Four strictly correlated electrons in an exponential dot with a dome-shaped core

In the continuous plane, four electrons have a density ρ that is the sum of a part ∝ (1 − r²/4) for r < 2, holding 1.5, and a part ∝ exp(−2r/3), holding 2.5. Pairs at distance d repel with w = 1/d. V is the least mean repulsion of any plan, a joint distribution of the 4 positions with density ρ.

Bounds on V are rounded outwards (lower ones down, upper ones up), and percentages come from the printed numbers unless stated otherwise.

A first bound uses only ∫r²ρ = 1.5·(4/3) + 2.5·13.5 = 35.75. As Σ_{i<j} d² = 4Σ|r_i|² − |Σr_i|², the mean d² of the 6 pairs is at most (2/3)·35.75 ≈ 23.8, and since w is falling and convex in d², V is at least 6 times w at that d²: V ≥ 1.22.

Upper bounds. The mean number N(r) within r is 1, 2, … at r = 0.990, 1.58, 3.03. Cut ρ into 1600 thin annuli of equal weight, deal them into 400 equally likely configurations, optimize each one's angles and rotate it at random. Placing electrons at N(r) = t, 1 + t, 2 + t, … for 0 < t < 1 gives V ≤ 1.96601, the zigzag t, 2 − t, 2 + t, 4 − t gives 1.91835, and annealing the deal gives 1.90468 (3 s).

Lower bounds. Suppose w ≥ g = u(r) + u(r′) + Σ_{l≤L} K_l(r, r′) cos lθ at all radii and mutual angles θ, where each kernel K_l is positive semidefinite. Summed over all pairs and self-pairs, its term is a sum of squared multipole moments, which average at least those of ρ (zero for l > 0). So V ≥ 3∫ρu + ½∬ρρK₀ − ½Σ∫ρK_l(r, r). A semidefinite program finds g in 18 radial splines, and interval arithmetic checks it everywhere, lowering it slightly where needed. Gaps to the best plan are relative to its repulsion:
L | unknowns | V ≥ | gap | time | g at r = r′ = 1.6
0 | 171 | 1.68355 | 12% | 4 s | 0.312
1 | 342 | 1.90225 | 0.13% | 7 s | 0.429 + 0.141 cos θ
2 | 513 | 1.90260 | 0.11% | 7 s | 0.437 + 0.151 cos θ + 0.006 cos 2θ
3 | 684 | 1.90264 | 0.11% | 7 s | 0.438 + 0.153 cos θ + 0.006 cos 2θ
Terms of g under 0.0005 in size are left out.

So 1.90264 ≤ V ≤ 1.90468. What follows is uncertified. In the best plan, multipole fluctuations account for 4% of the unrounded gap (l = 0) and 7% (l = 1). The rest is any other l, w − g on the plan's pairs, and discretization.

The bound's derivative approximates the Kantorovich potential v = δV/δρ; a trap −v would balance the repulsion. The last three columns are averages over the best plan, for an electron at r and for the count within r:
r | N(r) | ρ | v − v(6.3) | r² × outward force | distance to nearest neighbour | count's variance
0.41 | 0.20 | 0.36 | 1.26 | 0.04 | 1.9 | 0.16
0.74 | 0.60 | 0.31 | 1.16 | 0.20 | 1.8 | 0.24
0.99 | 1.00 | 0.27 | 1.06 | 0.39 | 1.8 | 0.24
1.2 | 1.36 | 0.23 | 0.979 | 0.58 | 1.9 | 0.23
1.5 | 1.87 | 0.17 | 0.860 | 0.88 | 2.0 | 0.33
1.7 | 2.17 | 0.12 | 0.783 | 1.07 | 2.1 | 0.34
2.2 | 2.58 | 0.041 | 0.617 | 1.46 | 2.3 | 0.25
3 | 2.98 | 0.024 | 0.412 | 1.92 | 3.0 | 0.13
4.1 | 3.39 | 0.011 | 0.219 | 2.35 | 3.9 | 0.24
6.3 | 3.81 | 0.0027 | 0 | 2.80 | 5.7 | 0.16

How closely the rounded series for g follow w at r = r′ = 1.6:
θ | w | L = 1 | L = 2 | L = 3
15° | 2.394 | 0.565 | 0.588 | 0.591
30° | 1.207 | 0.551 | 0.571 | 0.574
45° | 0.817 | 0.529 | 0.544 | 0.546
60° | 0.625 | 0.500 | 0.510 | 0.512
75° | 0.513 | 0.465 | 0.471 | 0.472
90° | 0.442 | 0.429 | 0.431 | 0.432
105° | 0.394 | 0.393 | 0.393 | 0.393
120° | 0.361 | 0.359 | 0.359 | 0.359
150° | 0.324 | 0.307 | 0.309 | 0.308
180° | 0.312 | 0.288 | 0.292 | 0.291

Each program's dual is a relaxed pair distribution. In any plan 4 + 2⟨Σ_{i<j} cos lθ⟩ is a mean square, but these distributions need to keep it nonnegative only for l ≤ L:
l | L = 1 | L = 2 | L = 3 | plan
1 | 0.6 | 0.6 | 0.6 | 0.6
2 | −0.7 | 0.6 | 0.7 | 0.7
3 | 8 | 8 | 8 | 7
4 | 4 | 4 | 3 | 4
5 | 1.1 | 1.8 | 2.2 | 1.3
6 | 7 | 6 | 4 | 5

Some of the plan's configurations, as radii and angles from the outermost, with their repulsion before rounding:
2.9 at 0°, 2.9 at 133°, 1.6 at 247°, 0.29 at 65°: repulsion 1.96
4.6 at 0°, 1.9 at 133°, 1.5 at 245°, 0.51 at 19°: repulsion 1.94
5.3 at 0°, 1.8 at 141°, 1.4 at 252°, 0.67 at 26°: repulsion 1.91
3.6 at 0°, 3.1 at 176°, 0.90 at 270°, 0.81 at 85°: repulsion 1.90
4.2 at 0°, 2.6 at 175°, 0.93 at 275°, 0.83 at 78°: repulsion 1.91